Magnetization steps of spins 1 on a ring of 18 with third-neighbour bonds

All 18 sites have spin s = 1. H = Σ J Sᵢ·Sⱼ over 36 bonds:
J = 1 on the path 1–2–…–18, 1–4, 1–16, 1–18, 2–5, 2–17, 3–6, 3–18, 4–7, 5–8, 6–9, 7–10, 8–11, 9–12, 10–13, 11–14, 12–15, 13–16, 14–17, 15–18
Bound the lowest energy E(S) of each total spin. With M the total Sᶻ, which M are provably the ground state's in H − hM?

Bounds on E(S) are rounded outwards (lower ones down, upper ones up). Gaps, steps and percentages come from the printed numbers.

The polarized state has E(18) = 36×1 = 36. A magnon Σ uᵢS⁻ᵢ lowers this by ε if εuᵢ = Σⱼ J sⱼ(uᵢ − uⱼ). Here Σⱼ J sⱼ is 4 on every site, which leads to ε(ε − 3)²(ε − 5)²(ε − 8)(ε³ − 9ε² + 24ε − 17)²(ε³ − 15ε² + 72ε − 111)² = 0. The largest ε is 8. With each spin split into 2s spins 1/2, magnons are bosons whose hard cores and SᶻSᶻ repulsion (J > 0) only raise the energy, so E(18 − k) ≥ 36 − 8k, and ε is the saturation field. A mode with this ε has u = 1 on {1,3,5,7,9,11,13,15,17} and −1 on {2,4,6,8,10,12,14,16,18}.

For S = 5, split H − 4M into solvable pieces and their symmetry images, whose minima add up to a lower bound. S(A) sums the spins on the sites A, and a ⊗ b → c gives the sizes of two spins and of their sum. M′ is a piece's own M:
  0.5 S(1,3)·S(4,18) − M′ is least at 2 ⊗ 2 → 1: 0.5×(−5) − 1×1 = −3.5 [18 images]
Bonds in several pieces get their full J: 2×0.5 = 1 on 1–2, 1–4 (and bonds equivalent by symmetry). The pieces' fields total 4×1 = 4 on every site. The sum is −18×3.5 = −63, so at M = S, E(S) ≥ −63 + 4S.

A moment bound minimizes ⟨H⟩ requiring only ⟨O†O⟩ ≥ 0 for spin polynomials O of a given degree, and that S² acts as S(S+1) in the moments used. From degree 2 it also uses two facts about a sector's lowest state: ⟨[H, Sᵢ·Sⱼ×Sₖ]⟩ = 0, and ⟨[O, [H, O]]⟩ ≥ 0 for O = Σ c Sᵢ·Sⱼ. At S = 5 the sizes are 9 (<0.1 s) and 398 (1 s) moments. Certified bounds on E(S), with the pieces retuned for each S:
S | multiplets | magnons ≥ | pieces ≥ | degree 1 ≥ | degree 2 ≥ | trial ≤
17 | 17 | 28.000 | 28.000 | −4.001 | 27.747 | 28.000
16 | 153 | 20.000 | 20.000 | −11.556 | 19.944 | 20.340
15 | 951 | 12.000 | 12.000 | −18.667 | 12.585 | 13.077
14 | 4539 | 4.000 | 4.000 | −25.334 | 5.670 | 6.226
13 | 17,595 | −4.000 | −3.000 | −31.556 | −0.798 | −0.203
12 | 57,324 | −12.000 | −9.000 | −37.334 | −6.817 | −6.204
11 | 160,548 | −20.000 | −15.000 | −42.667 | −12.385 | −11.771
10 | 392,598 | −28.000 | −21.000 | −47.556 | −17.501 | −16.900
9 | 847,382 | −36.000 | −27.000 | −52.001 | −22.161 | −21.585
8 | 1,626,322 | −44.000 | −31.000 | −56.001 | −26.364 | −25.823
7 | 2,787,966 | −52.000 | −35.000 | −59.556 | −30.109 | −29.610
6 | 4,276,350 | −60.000 | −39.000 | −62.667 | −33.393 | −32.941
5 | 5,860,206 | −68.000 | −43.000 | −65.334 | −36.213 | −35.812
4 | 7,131,024 | −76.000 | −45.000 | −67.556 | −38.566 | −38.218
3 | 7,596,144 | −84.000 | −45.000 | −69.334 | −40.452 | −40.156
2 | 6,857,307 | −92.000 | −45.000 | −70.667 | −41.865 | −41.618
1 | 4,805,595 | −100.000 | −45.000 | −71.556 | −42.807 | −42.597
0 | 1,730,787 | −108.000 | −45.000 | −72.001 | −43.275 | −43.088

Relative to the spectrum's width, about 36 + 43.088 = 79.088, the worst gaps to the trial energies are 82% for magnons (at S = 0), 9.1% for pieces (at S = 5), 40% for degree 1 (at S = 17) and 0.78% for degree 2 (at S = 11).

M = S is lowest wherever its trial energy − hS is below the lower bound − hS′ of every other spin S′. That proves these steps below saturation:
  M = 0 between h = 0 and −42.807 + 43.088 = 0.281
  M = 1 between h = −42.597 + 43.275 = 0.678 and −41.865 + 42.597 = 0.732
The widest of these, at M = 0, spans 3.5% of the saturation field. The table leaves M = 2, 3, 4, 5, 6, 7, 8, 9, 10, 11, 12, 13, 14, 15, 16 and 17 undecided. The graph is bipartite, so Lieb–Mattis gives S = 0 at h = 0 without any numerics.